Anticommutation bounds for Ising bonds with mixed axes in a field on a polyhedron of 4 triangles and 6 quadrilaterals

With Pauli matrices X, Y, Z on 10 sites, H is the sum of
−3XᵢXⱼ on i–j = 2–10, 3–4, 3–7, 4–10, 5–6, 9–10
−2ZᵢZⱼ on i–j = 1–2, 1–7, 1–10, 3–6, 6–7, 8–10
−2YᵢYⱼ on i–j = 2–3, 4–5, 5–10, 6–9, 7–8, 8–9
−2Zᵢ on every site
Bound its lowest eigenvalue E₀.

Bounds, including those on the stars' eigenvalues, are rounded outwards (lower ones down, upper ones up). Percentages come from the printed bounds.

The 28 terms alone give E₀ ≥ −6×3 − 22×2 = −62. If strings P anticommute in pairs, (Σ cP)² = Σ c². Split H into such groups, and add up their minima:
  −3X₂X₁₀ − 2Z₁Z₁₀ − 2Y₅Y₁₀ ≥ −√17
  −3X₃X₄ − 2Z₃Z₆ − 2Y₂Y₃ ≥ −√17
  −3X₃X₇ − 2Z₆Z₇ − 2Y₇Y₈ ≥ −√17
  −3X₄X₁₀ − 2Y₄Y₅ − 2Z₄ ≥ −√17
  −3X₅X₆ − 2Y₆Y₉ − 2Z₆ ≥ −√17
  −3X₉X₁₀ − 2Z₈Z₁₀ − 2Y₈Y₉ ≥ −√17
  the 10 terms left, one by one, ≥ −20
So E₀ ≥ −6×√17 − 10×2 ≥ −44.739.

Halving some terms between two groups does better:
  −1.5X₂X₁₀ − 2Z₁Z₁₀ − Y₅Y₁₀ ≥ −√7.25
  −1.5X₂X₁₀ − Y₂Y₃ − 2Z₂ ≥ −√7.25
  −1.5X₃X₄ − 2Z₃Z₆ ≥ −2.5
  −1.5X₃X₄ − Y₂Y₃ − 2Z₃ ≥ −√7.25
  −1.5X₃X₇ − 2Z₁Z₇ − Y₇Y₈ ≥ −√7.25
  −1.5X₃X₇ − Y₇Y₈ − 2Z₇ ≥ −√7.25
  −1.5X₄X₁₀ − Y₄Y₅ − 2Z₄ ≥ −√7.25
  −1.5X₄X₁₀ − Y₅Y₁₀ − 2Z₁₀ ≥ −√7.25
  −1.5X₅X₆ − 2Z₆Z₇ − Y₆Y₉ ≥ −√7.25
  −1.5X₅X₆ − Y₄Y₅ − 2Z₅ ≥ −√7.25
  −1.5X₉X₁₀ − 2Z₈Z₁₀ − Y₈Y₉ ≥ −√7.25
  −1.5X₉X₁₀ − Y₈Y₉ − 2Z₉ ≥ −√7.25
  −2Z₁Z₂ ≥ −2
  −Y₆Y₉ − 2Z₆ ≥ −√5
  −2Z₁ ≥ −2
  −2Z₈ ≥ −2
So E₀ ≥ −11×√7.25 − 2.5 − 3×2 − √5 ≥ −40.355.

Or split H into stars, each with the field on a site and half of each of its bonds. Their lowest eigenvalues are at least −5 for {1}, −3.501 for {2}, −4.359 for {3}, −3.742 for {4}, −3.202 for {5,9}, −4.388 for {6,7}, −3.606 for {8} and −6.104 for {10}, so E₀ ≥ −41.492.

From above, take a stabilizer state with Z₁ = Z₂ = Z₃ = Z₄ = Z₅ = Z₆ = Z₇ = Z₈ = Z₉ = Z₁₀ = +1. Then Z₁Z₂ = Z₁·Z₂ = +1, Z₁Z₇ = Z₁·Z₇ = +1, Z₁Z₁₀ = Z₁·Z₁₀ = +1, Z₃Z₆ = Z₃·Z₆ = +1, Z₆Z₇ = Z₆·Z₇ = +1 and Z₈Z₁₀ = Z₈·Z₁₀ = +1. The other 12 terms average 0, as each anticommutes with one of these (X₂X₁₀ with Z₂, X₃X₄ with Z₃, X₃X₇ with Z₃, X₄X₁₀ with Z₄, X₅X₆ with Z₅, X₉X₁₀ with Z₉, Y₂Y₃ with Z₂, Y₄Y₅ with Z₄, …). So E₀ ≤ −16×2 = −32.

Diagonalization certifies −36.97435 ≤ E₀ ≤ −36.97434. Relative to that upper bound, the groups are 9.1% off, the stars 12% and the stabilizer state 13%. A moment bound minimizes ⟨H⟩ requiring only ⟨O†O⟩ ≥ 0, for O in the span of 1 and:
  the 30 single Paulis (127 moments after symmetry): E₀ ≥ −42.961, 16% off
  the 28 terms, knowing only which anticommute (Lovász): E₀ ≥ −39.361, 6.5% off
  the terms, with their true products (315 moments): E₀ ≥ −38.931, 5.3% off
  + all strings on a site or bond (2252 moments, 5 s): E₀ ≥ −37.014, 0.11% off
  + products of touching terms (3346 moments, 11 s): E₀ ≥ −36.991, 0.045% off

Uncertified means of each type of term:
term | Lovász | last relaxation | a ground state
XX | 0.513 | 0.386 | 0.382
ZZ | 0.800 | 0.826 | 0.828
YY | 0.331 | 0.243 | 0.241
Z | 0.828 | 0.861 | 0.864